A rotating quantum dot: 7 electrons (5 up, 2 down) with angular momentum 13 at coupling 1/2

In the 2D continuum and in oscillator units, 7 electrons (5 up, 2 down) have H = Σ (pᵢ² + rᵢ²)/2 + Σ 1/(2rᵢⱼ), with 21 pairs. Bound the lowest energy E with total angular momentum 13.

Final and intermediate bounds are rounded outwards (lower ones down, upper ones up), with their coefficients rounded in the safe direction. Gaps come from the printed bounds.

1. No repulsion. Angular momentum 13 takes at least 13 quanta, so E ≥ 13 + 7 = 20.

2. A tangent. 1/r is convex in r², so 1/r ≥ 3/(2d) − r²/(2d³) for any d > 0, which leaves a solvable oscillator. The sum of rᵢⱼ² is the particle number times the sum of squared distances from the centre of mass, so only the relative modes soften, to a frequency Ω. Here Ω² = 1 − 3.5/d³ and the constant is 15.75/d. The 13 quanta cost 1 each in the centre of mass and Ω < 1 otherwise, so with zero-point motion the oscillators give at least 1 + 19Ω. At and near the optimized d:
d = 2.4: Ω = √(1 − 3.5/2.4³) ≥ 0.8641 and E ≥ 1 + 19·0.8641 + 15.75/2.4 ≥ 23.980
d = 2.65: Ω = √(1 − 3.5/2.65³) ≥ 0.9010 and E ≥ 1 + 19·0.9010 + 15.75/2.65 ≥ 24.062
d = 3.3: Ω = √(1 − 3.5/3.3³) ≥ 0.9500 and E ≥ 1 + 19·0.9500 + 15.75/3.3 ≥ 23.822

3. A determinant. Fill the unit oscillator's orbitals, labelled by right and left circular quanta: (0,0) (1,0) (2,0) (3,0) (4,0) for spin up; (1,0) (2,0) for spin down. The pair distribution follows from the form factors ⟨a|e^(ik·r)|b⟩, quoted without e^(−x/2), where x = k²/2. Each mode contributes the Laguerre polynomial Lₙ(y) on the diagonal, and the squared modulus (m!/n!)y^(n−m)[Lₘ^(n−m)(y)]² between m < n quanta, with y = x/2. The squared form factors between different orbitals are x/2 for (0,0)(1,0); x²/8 for (0,0)(2,0); x³/48 for (0,0)(3,0); x⁴/384 for (0,0)(4,0); x − x²/2 + x³/16 for (1,0)(2,0); 3x²/8 − x³/8 + x⁴/96 for (1,0)(3,0); x³/12 − x⁴/48 + x⁵/768 for (1,0)(4,0); 3x/2 − 3x²/2 + x³/2 − x⁴/16 + x⁵/384 for (2,0)(3,0); 3x²/4 − x³/2 + 11x⁴/96 − x⁵/96 + x⁶/3072 for (2,0)(4,0); 2x − 3x² + 13x³/8 − 19x⁴/48 + 3x⁵/64 − x⁶/384 + x⁷/18432 for (3,0)(4,0).
The diagonal form factors sum to 7 − 13x/2 + 11x²/8 − 5x³/48 + x⁴/384, whose square is 49 − 91x + 123x²/2 − 58x³/3 + 105x⁴/32 − 41x⁵/128 + 83x⁶/4608 − 5x⁷/9216 + x⁸/147456.
Exchange removes the sum of all squared moduli, 5 + 5x²/2 − 5x³/4 + 5x⁴/12 − 9x⁵/128 + 31x⁶/4608 − x⁷/3072 + x⁸/147456 (spin up) and 2 − x + x²/2 − x³/8 + x⁴/64 (spin down).
Halving the rest, Σ⟨e^(ik·rᵢⱼ)⟩ = (21 − 45x + 117x²/4 − 431x³/48 + 547x⁴/384 − x⁵/8 + 13x⁶/2304 − x⁷/9216)e^(−x). By Fourier transformation, xʲe^(−x) adds to ⟨rˢ⟩ the Gaussian's value times (−s/2)(1 − s/2)…(j − 1 − s/2).
In Σ⟨1/rᵢⱼ⟩ the powers of x count as 1, 1/2, 3/4, 15/8, … times √(π/2), which gives (21 − 45/2 + 351/16 − 2155/128 + 19145/2048 − 945/256 + 15015/16384 − 15015/131072)·√(π/2) ≤ 12.609.
Its centre of mass isn't in the ground state, so the determinant is kept whole, with the oscillator energy 20, half of it kinetic.

4. The upper bound. Stretching that state by t gives ⟨H⟩ ≤ 10/t² + 10t² + 6.3045/t. At t = 1.08, E ≤ 26.075.

Result: 24.062 ≤ E ≤ 26.075. The gap is 33.1% of the trial energy's rise above step 1, 6.075.

The single tangent and the same determinant at other couplings, with gaps relative to the upper bound's rise above 20:
Coupling 0.1: 20.8299 ≤ 1 + 19·√(1 − 0.7/2.54³) + 3.15/2.54 ≤ E ≤ 10(1.016² + 1/1.016²) + 1.2609/1.016 ≤ 21.2512, a gap of 33.7%
Coupling 0.3: 22.4634 ≤ 1 + 19·√(1 − 2.1/2.6³) + 9.45/2.6 ≤ E ≤ 10(1.05² + 1/1.05²) + 3.7827/1.05 ≤ 23.6979, a gap of 33.4%
Coupling 0.75: 26.019 ≤ 1 + 19·√(1 − 5.25/2.7³) + 23.625/2.7 ≤ E ≤ 10(1.11² + 1/1.11²) + 9.45675/1.11 ≤ 28.957, a gap of 32.8%
Coupling 1.25: 29.801 ≤ 1 + 19·√(1 − 8.75/2.84³) + 39.375/2.84 ≤ E ≤ 10(1.18² + 1/1.18²) + 15.76125/1.18 ≤ 34.463, a gap of 32.2%
Coupling 2.5: 38.607 ≤ 1 + 19·√(1 − 17.5/3.1³) + 78.75/3.1 ≤ E ≤ 10(1.33² + 1/1.33²) + 31.5225/1.33 ≤ 47.044, a gap of 31.2%

Second case. 7 electrons (4 up, 3 down) have H = Σ (pᵢ² + rᵢ²)/2 + Σ 1/(2rᵢⱼ), with 21 pairs.

1. No repulsion. As in the last case.

2. A tangent. As in the last case.

3. A determinant. Fill the unit oscillator's orbitals, labelled by right and left circular quanta: (1,0) (2,0) (3,0) (4,0) for spin up; (0,0) (1,0) (2,0) for spin down. The squared form factors between different orbitals are x − x²/2 + x³/16 for (1,0)(2,0); 3x²/8 − x³/8 + x⁴/96 for (1,0)(3,0); x³/12 − x⁴/48 + x⁵/768 for (1,0)(4,0); 3x/2 − 3x²/2 + x³/2 − x⁴/16 + x⁵/384 for (2,0)(3,0); 3x²/4 − x³/2 + 11x⁴/96 − x⁵/96 + x⁶/3072 for (2,0)(4,0); 2x − 3x² + 13x³/8 − 19x⁴/48 + 3x⁵/64 − x⁶/384 + x⁷/18432 for (3,0)(4,0); x/2 for (0,0)(1,0); x²/8 for (0,0)(2,0).
The diagonal form factors sum to 7 − 13x/2 + 11x²/8 − 5x³/48 + x⁴/384, whose square is 49 − 91x + 123x²/2 − 58x³/3 + 105x⁴/32 − 41x⁵/128 + 83x⁶/4608 − 5x⁷/9216 + x⁸/147456.
Exchange removes the sum of all squared moduli, 4 − x + 9x²/4 − 31x³/24 + 79x⁴/192 − 9x⁵/128 + 31x⁶/4608 − x⁷/3072 + x⁸/147456 (spin up) and 3 + 3x²/4 − x³/8 + x⁴/64 (spin down).
Halving the rest, Σ⟨e^(ik·rᵢⱼ)⟩ = (21 − 45x + 117x²/4 − 215x³/24 + 137x⁴/96 − x⁵/8 + 13x⁶/2304 − x⁷/9216)e^(−x).
In Σ⟨1/rᵢⱼ⟩ the powers of x count as 1, 1/2, 3/4, 15/8, … times √(π/2), which gives (21 − 45/2 + 351/16 − 1075/64 + 4795/512 − 945/256 + 15015/16384 − 15015/131072)·√(π/2) ≤ 12.679.
Its centre of mass isn't in the ground state, so the determinant is kept whole, with the oscillator energy 20, half of it kinetic.

4. The upper bound. Stretching that state by t gives ⟨H⟩ ≤ 10/t² + 10t² + 6.3395/t. At t = 1.08, E ≤ 26.108.

Result: 24.062 ≤ E ≤ 26.108. The gap is 33.5% of the trial energy's rise above step 1, 6.108.

The single tangent and the same determinant at other couplings, with gaps relative to the upper bound's rise above 20:
Coupling 0.1: 20.8299 ≤ 1 + 19·√(1 − 0.7/2.54³) + 3.15/2.54 ≤ E ≤ 10(1.016² + 1/1.016²) + 1.2679/1.016 ≤ 21.2581, a gap of 34.0%
Coupling 0.3: 22.4634 ≤ 1 + 19·√(1 − 2.1/2.6³) + 9.45/2.6 ≤ E ≤ 10(1.05² + 1/1.05²) + 3.8037/1.05 ≤ 23.7179, a gap of 33.7%
Coupling 0.75: 26.019 ≤ 1 + 19·√(1 − 5.25/2.7³) + 23.625/2.7 ≤ E ≤ 10(1.11² + 1/1.11²) + 9.50925/1.11 ≤ 29.005, a gap of 33.2%
Coupling 1.25: 29.801 ≤ 1 + 19·√(1 − 8.75/2.84³) + 39.375/2.84 ≤ E ≤ 10(1.18² + 1/1.18²) + 15.84875/1.18 ≤ 34.537, a gap of 32.6%
Coupling 2.5: 38.607 ≤ 1 + 19·√(1 − 17.5/3.1³) + 78.75/3.1 ≤ E ≤ 10(1.33² + 1/1.33²) + 31.6975/1.33 ≤ 47.175, a gap of 31.5%

Those upper bounds use this case's own determinant. H doesn't involve spin, so every level of the more polarized first case also occurs here, and its upper bounds carry over. At coupling 1/2 that improves 26.108 to E ≤ 26.075.